A donor and its image at an impenetrable interface

Let r₁ and r₂ be the distances from z = −1 and z = 1 on the axis. An electron is kept to z > 0, with ψ = 0 on the boundary and H = −½∇² − 0.25/r₁ − 1/r₂ (its own image is neglected), in effective atomic units. Enclose E, the lowest level with L_z = 1, in the 3D continuum.

Bounds are rounded outwards (lower ones down, upper ones up), as are the least and greatest ratios before they are added. Gaps come from the printed numbers.

Removing the wall and merging the charges gives E ≥ −25/128. Dropping the image and moving the wall up to the nucleus instead gives E ≤ −1/18.

With ξ, η = (r₁ ± r₂)/2 and ψ = (x + iy) f(ξ)g(η), 2r₁r₂(H − ε)ψ/ψ = α(ξ) + β(η), where
  αf = (1 − ξ²)f″ − 4ξf′ − (2εξ² + 2.5ξ)f,
  βg = (η² − 1)g″ + 4ηg′ + (2εη² − 1.5η)g.
For positive f and g that vanish at the wall, min α + min β ≥ 0 proves E ≥ ε, and max α + max β ≤ 0 proves E ≤ ε, since (H − ε)ψ/ψ then has one sign (Barta). Write ε = −p²/2. Put t = (ξ − 1)/(ξ + 1) in f and η = 1 − t in g, with derivatives in t from now on. The form f = e^(−pξ)(ξ + 1)^σ u(t), with σ = 1.25/p − 2, keeps α bounded. When a quotient's numerator and denominator are expanded in t^j(1 − t)^(n − j), it is a weighted mean of the ratios of their coefficients.

At p = 0.451:
  203401αu = −(203401t − 406802t² + 203401t³)u″ − (406802 − 459841.404t − 313896t²)u′ − (414091.129199 + 278052t)u,
  u = 5 + 2t,
  α = (−2884059.645995 − 1298759.450398t + 71688t²)/[203401(5 + 2t)],
  with ratios −2884059.645995/1017005 ≈ −2.836, −7066878.742388/2440812 ≈ −2.895, −4111131.096393/1423807 ≈ −2.887.
  βg = −(2t − t²)g″ − (4 − 4t)g′ − (1.703401 − 1.906802t + 0.203401t²)g, and a finite β needs g″(1) = 0,
  g = (1 − t)(32 − 5t + 2t² − t³ + t⁴) = 32 − 37t + 7t² − 3t³ + 2t⁴ − t⁵,
  β = (93.491168 − 14.465331t + 38.550356t² − 69.46599t³ + 35.982995t⁴ + 2.110203t⁵ − 0.203401t⁶)/(32 − 5t + 2t² − t³ + t⁴),
  with ratios 93.491168/32 ≈ 2.922, 546.481677/187 ≈ 2.922, 1368.591221/457 ≈ 2.995, 1809.905484/597 ≈ 3.032, 1316.601371/440 ≈ 2.992, 508.5/174 ≈ 2.922, 86/29 ≈ 2.966.
Since −2.90 + 2.92 > 0, E ≥ −0.10171.

At p = 0.445:
  31684αu = −(31684t − 63368t² + 31684t³)u″ − (63368 − 68501.52t − 51264t²)u′ − (67802.2559 + 46368t)u,
  u = 2 + t,
  α = (−198972.5118 − 92036.7359t + 4896t²)/[31684(2 + t)],
  with ratios −198972.5118/63368 ≈ −3.1400, −489981.7595/158420 ≈ −3.0929, −286113.2477/95052 ≈ −3.0101.
  βg = −(2t − t²)g″ − (4 − 4t)g′ − (1.698025 − 1.89605t + 0.198025t²)g,
  g = (1 − t)(40 − 7t + 3t² − t³ + t⁴) = 40 − 47t + 10t² − 4t³ + 2t⁴ − t⁵,
  β = (120.079 − 32.271825t + 49.712575t² − 67.22765t³ + 35.81185t⁴ + 2.094075t⁵ − 0.198025t⁶)/(40 − 7t + 3t² − t³ + t⁴),
  with ratios 120.079/40 ≈ 3.0020, 688.202175/233 ≈ 2.9537, 1689.53845/568 ≈ 2.9745, 2210.4844/741 ≈ 2.9831, 1610.8711/546 ≈ 2.9503, 630/216 ≈ 2.9167, 108/36 ≈ 3.0000.
Since −3.010 + 3.002 < 0, E ≤ −0.09901.

Polynomials fitted to flatten α and β do better, and are checked exactly. Numerical solutions guide the fits and each ε. The ranges are taken at ε ≈ E, and gaps are relative to the free level's binding 1/8 for charge 1.
degree | range of α | range of β | lower | upper | relative gap | seconds
2 | 1.5e-4 | 1.7 | −0.114 | −0.084 | 0.24 | 0.1
3 | 5.2e-6 | 0.35 | −0.1017 | −0.0961 | 0.045 | 0.1
4 | 5.1e-7 | 0.11 | −0.1013 | −0.0994 | 0.015 | 0.1
6 | 8.0e-9 | 0.0050 | −0.100426 | −0.100346 | 6.4e-4 | 0.1
8 | 2.8e-10 | 2.2e-4 | −0.1003893 | −0.1003857 | 2.9e-5 | 0.1
11 | 3.8e-12 | 1.8e-6 | −0.100387526 | −0.100387496 | 2.4e-7 | 0.2
α and β approach the separation constants −2.968 and 2.968 (uncertified).

Varying the nucleus's z:
nucleus's z | lower | upper
0.7 | −0.09571 | −0.09570
0.9 | −0.09878 | −0.09877
1 | −0.10039 | −0.10038
1.4 | −0.10726 | −0.10725